A moment hierarchy for spins 7/2 on a cuboctahedron with capped triangles

All 20 sites have spin s = 7/2. H = Σ J Sᵢ·Sⱼ over 48 bonds:
J = 1 on the path 1–2–…–20, 1–13, 1–14, 2–4, 2–13, 2–14, 2–19, 3–19, 4–6, 4–11, 4–19, 5–11, 6–8, 6–11, 6–20, 7–20, 8–10, 8–15, 8–20, 9–15, 10–12, 10–13, 10–15, 11–13, 14–16, 14–17, 15–17, 17–19, 17–20, 18–20
It has 1.2×10¹⁸ states and 48 site symmetries. Enclose its ground-state energy E₀.

Bounds are rounded outwards (lower ones down, upper ones up). Gaps and percentages come from the printed bounds.

Luttinger–Tisza. As a matrix, J + diag(μ) ⪰ 0 for μ = 1 on {1,3,5,7,9,12,16,18} and 2 on {2,4,6,8,10,11,13,14,15,17,19,20}. Then H + ½Σ μSᵢ² is a sum of squares, and E₀ ≥ −½Σ μ s(s+1) = −½(8×1×15.75 + 12×2×15.75) ≥ −252.00. With s² instead, unentangled states have ⟨H⟩ ≥ −196.00.

Or split H into solvable pieces and their symmetry images, and add up the minima. S(A) sums the spins on the sites A:
  0.5 S(1,2,13,14)² ≥ 0 [8 images]
Subtract the squares' s(s+1) terms, 16×15.75 = 252. So E₀ ≥ −252.

From above, couple spins of sizes a and b to c (a ⊗ b → c), step by step. In a coupled state Sᵢ acts as gᵢS(A) (projection theorem), with g = 1 at first. Joining A to B adds the energy K times the product S(A)·S(B), where K = Σ J gᵢgⱼ over the bonds between them:
  Align S(1,4) to 7: g = 1/2.
  Align S(2,5) to 7: g = 1/2.
  Align S(3,17) to 7: g = 1/2.
  Align S(6,12) to 7: g = 1/2.
  Align S(7,11) to 7: g = 1/2.
  Align S(8,18) to 7: g = 1/2.
  Align S(9,20) to 7: g = 1/2.
  Align S(13,15) to 7: g = 1/2.
  Align S(16,19) to 7: g = 1/2.
  S(13,15) with S₁₄, 7 ⊗ 7/2 → 7/2: product (15.75 − 56 − 15.75)/2 = −28, K = 2×1×(1/2) = 1, energy −28; g scales by (56 − 28)/15.75 = 16/9 and −7/9.
  S₁₀ with S(13,14,15), 7/2 ⊗ 7/2 → 0: product (0 − 15.75 − 15.75)/2 = −15.75, K = 2×1×(8/9) = 16/9, energy −28.
  S(3,17) with S(16,19), 7 ⊗ 7 → 0: product (0 − 56 − 56)/2 = −56, K = 3×1×(1/2)×(1/2) = 0.75, energy −42.
  S(6,12) with S(7,11), 7 ⊗ 7 → 0: product (0 − 56 − 56)/2 = −56, K = 3×1×(1/2)×(1/2) = 0.75, energy −42.
  S(1,4) with S(2,5), 7 ⊗ 7 → 0: product (0 − 56 − 56)/2 = −56, K = 3×1×(1/2)×(1/2) = 0.75, energy −42.
  S(8,18) with S(9,20), 7 ⊗ 7 → 0: product (0 − 56 − 56)/2 = −56, K = 3×1×(1/2)×(1/2) = 0.75, energy −42.
So E₀ ≤ −2×28 − 4×42 = −224, with S = 0.

Matrix-product states of spin 4 keeping 10, 30, 100 and 300 multiplets (160 s) certify E₀ ≤ −223.90, −226.56, −228.13 and −228.81. From below, minimize ⟨H⟩ over moments that obey ⟨O†O⟩ ≥ 0 for O in a growing span of operators, and two commutator conditions that any ground state meets. Quadratics are Sᵢ·Sⱼ, Sᵢ×Sⱼ and the symmetric traceless tensors SᵢᵃSⱼᵇ (also with i = j). Gaps are relative to the best trial energy, −228.81:
  the identity and the 20 spins, which is Luttinger–Tisza with the best μ (10 moments, <0.1 s): E₀ ≥ −252.00, gap 10%
  + quadratics on the 48 bonds (128 moments, 0.2 s): E₀ ≥ −237.43, gap 3.8%
  + quadratics on 144 pairs within distance 2 (434 moments, 0.9 s): E₀ ≥ −236.94, gap 3.6%
  + quadratics on all 190 pairs (474 moments, 2 s): E₀ ≥ −236.80, gap 3.5%
  + ⟨[H, Sᵢ·Sⱼ×Sₖ]⟩ = 0 (474 moments, 1 s): E₀ ≥ −236.75, gap 3.5%
  + ⟨[O†, [H, O]]⟩ ≥ 0 (474 moments, 5 s): E₀ ≥ −234.99, gap 2.7%
  + Sᵢ(Sⱼ·Sₖ) and Sᵢ·Sⱼ×Sₖ on connected sites (3275 moments, 37 s): E₀ ≥ −233.20, gap 1.9%
So −11.660 ≤ E₀/20 ≤ −11.440. Entanglement gains at least −196 + 228.81 = 32.81, and the enclosure's width, 4.39, is 13% of that.

The quadratics gain 15.2 in reaching −236.80. That bound falls to −242.42 (37% of the gain lost) without Sᵢ·Sⱼ, falls to −252.00 (100% of the gain lost) without Sᵢ×Sⱼ and barely changes without the tensors.

Uncertified mean ⟨Sᵢ·Sⱼ⟩ in the last relaxation (trial state in brackets), for 160 of the 190 pairs:
  distance 1: −5.28 (−4.95) on 24 pairs like 1–2, −4.44 (−4.58) on 24 pairs like 2–4
  distance 2: 1.38 (3.78) on 12 pairs like 1–3, 1.64 (0.28) on 48 pairs like 1–4, 0.90 (3.31) on 24 pairs like 2–6, 1.41 (0.50) on 12 pairs like 2–11
  distance 3: −3.80 (−2.95) on 12 pairs like 1–5
  distance 4: −1.68 (−7.34) on 4 pairs like 1–7
The pieces' gap of 10% arises as the trial state's unrounded correlations give 0.5 S(1,2,13,14)² ≈ 2.9 against 0.

With ⟨H⟩ at most the trial energy, quadratics and commutators certify that in any ground state ⟨Sᵢ·Sⱼ⟩, averaged over the 24 pairs like 2–4, is in [−5.84, −2.68], out of [−15.75, 12.25]. Likewise S(S+1) ≤ 285.5, so the total spin is at most 16.